Gap of an XYZ ferromagnet at its factorizing field on the square–octagon lattice

Spins ½ sit on the square–octagon lattice (each site has 2 square bonds and 1 linking bond). H sums a term h over the bonds: P + 3Q on square bonds and 2P + 6Q on linking bonds, where P projects on |↑↑⟩ − 2|↓↓⟩ and Q on the singlet. Bound the least nonzero level Δ in the limit of large tori.

All bounds are rounded outwards (lower ones down, upper ones up). The percentage width comes from the printed bounds.

In Pauli matrices, h = 1 − (19/20)XX′ − (11/20)YY′ − (1/2)ZZ′ − (3/20)(Z + Z′) on square bonds and h = 2 − (19/10)XX′ − (11/10)YY′ − ZZ′ − (3/10)(Z + Z′) on linking bonds. The two uniform products of |↑⟩ ± (√2/2)|↓⟩ have zero energy, and overlap by 1/3 per site.

Upper bounds. Call one ground state's spin 0 and the orthogonal spin 1. Then h on square bonds gives 01 the energy 19/10 and 11 the energy 1/5, with amplitude −11/10 for 01 ↔ 10 and −√2/5 for 01 ↔ 11; h on linking bonds gives 01 the energy 19/5 and 11 the energy 2/5, with amplitude −11/5 for 01 ↔ 10 and −2√2/5 for 01 ↔ 11. Waves of a few flips become orthogonal to both ground states on large tori. One flip spread evenly over all sites costs 2 × 4/5 + 1 × 8/5 = 16/5. The normalized uniform waves of one flip, two on square bonds and two on linking bonds have the matrix [[16/5,−2√2/5,−4/5], [−2√2/5,58/5,0], [−4/5,0,8]], whose lowest level gives Δ ≤ 3.04. Bloch waves of all configurations within 1, 2, 3 moves of one flip (10, 32, 113 per cell, 0.06 s) give 3.04, 3.00, 2.98, and 94.2% of the best one's weight is on single flips. Allowing up to 5 moves gains nothing in the first 3 digits.

Lower bounds come from H² ≥ γH. In H², products of disjoint bonds are ≥ 0, and adjacent ones obey {h,h′} ≥ −c(h + h′), with c set by the worse parity sector of three spins:
linking then square, on ↓↑↑, ↑↓↑, ↑↑↓, ↓↓↓: h + h′ = [[32,−30,0,−4], [−30,45,−15,0], [0,−15,19,−8], [−4,0,−8,24]]/10, {h,h′} = [[60,−255,241,−92], [−255,450,−255,120], [241,−255,60,−92], [−92,120,−92,128]]/50, c = 1.514 ≤ 1.514
square then square, on ↓↑↑, ↑↓↑, ↑↑↓, ↓↓↓: h + h′ = [[17,−15,0,−4], [−15,30,−15,0], [0,−15,17,−4], [−4,0,−4,16]]/10, {h,h′} = [[60,−255,241,−92], [−255,450,−255,120], [241,−255,60,−92], [−92,120,−92,128]]/100, c = 181/170
Also h ≤ h² ≤ 3h on square bonds and 2h ≤ h² ≤ 6h on linking bonds. So the weakest bonds, the square ones, are left with γ = 1 − 2 × 1.514 − 2 × 181/170 ≈ −4.2, which proves nothing.

Knabe's argument squares the star of bonds at each site, which counts each adjacent pair once and each h² twice. The star of 3 has gap ≥ 1.089. Then the weakest bonds, the linking ones, are left with γ = 1.089 + 1.089 − 6 ≈ −3.8, which proves nothing.
The squares of bonds have gap ≥ 1.26 (a root of 25x³ − 350x² + 1182x − 984). Square each instead, correct the count of h², and pay c for the adjacent pairs left over. Then the weakest bonds, the linking ones, are left with γ = 2 − 4 × 1.514 ≈ −4.1, which proves nothing.

A semidefinite program instead splits H² − γH, sharing out its nearby products and each P and Q among clusters so that every cluster's operator is ≥ 0:
clusters added | shapes so far | unknown weights | Δ ≥ | seconds
three connected sites | 2 | 6 | fails (≈ −1.8) | 0.02
a site with its neighbours and all their mutual bonds | 3 | 12 | 0.538 | 0.02
loops of 4 and 8 sites | 5 | 26 | 1.81 | 0.5
all connected sets of 4 | 8 | 47 | 1.81 | 0.6
all connected sets of 5 | 15 | 133 | 2.00 | 0.7
Without the products of disjoint bonds, the last row would give 0.632.

So 2.00 ≤ Δ ≤ 2.98, a width of 33% of the upper bound.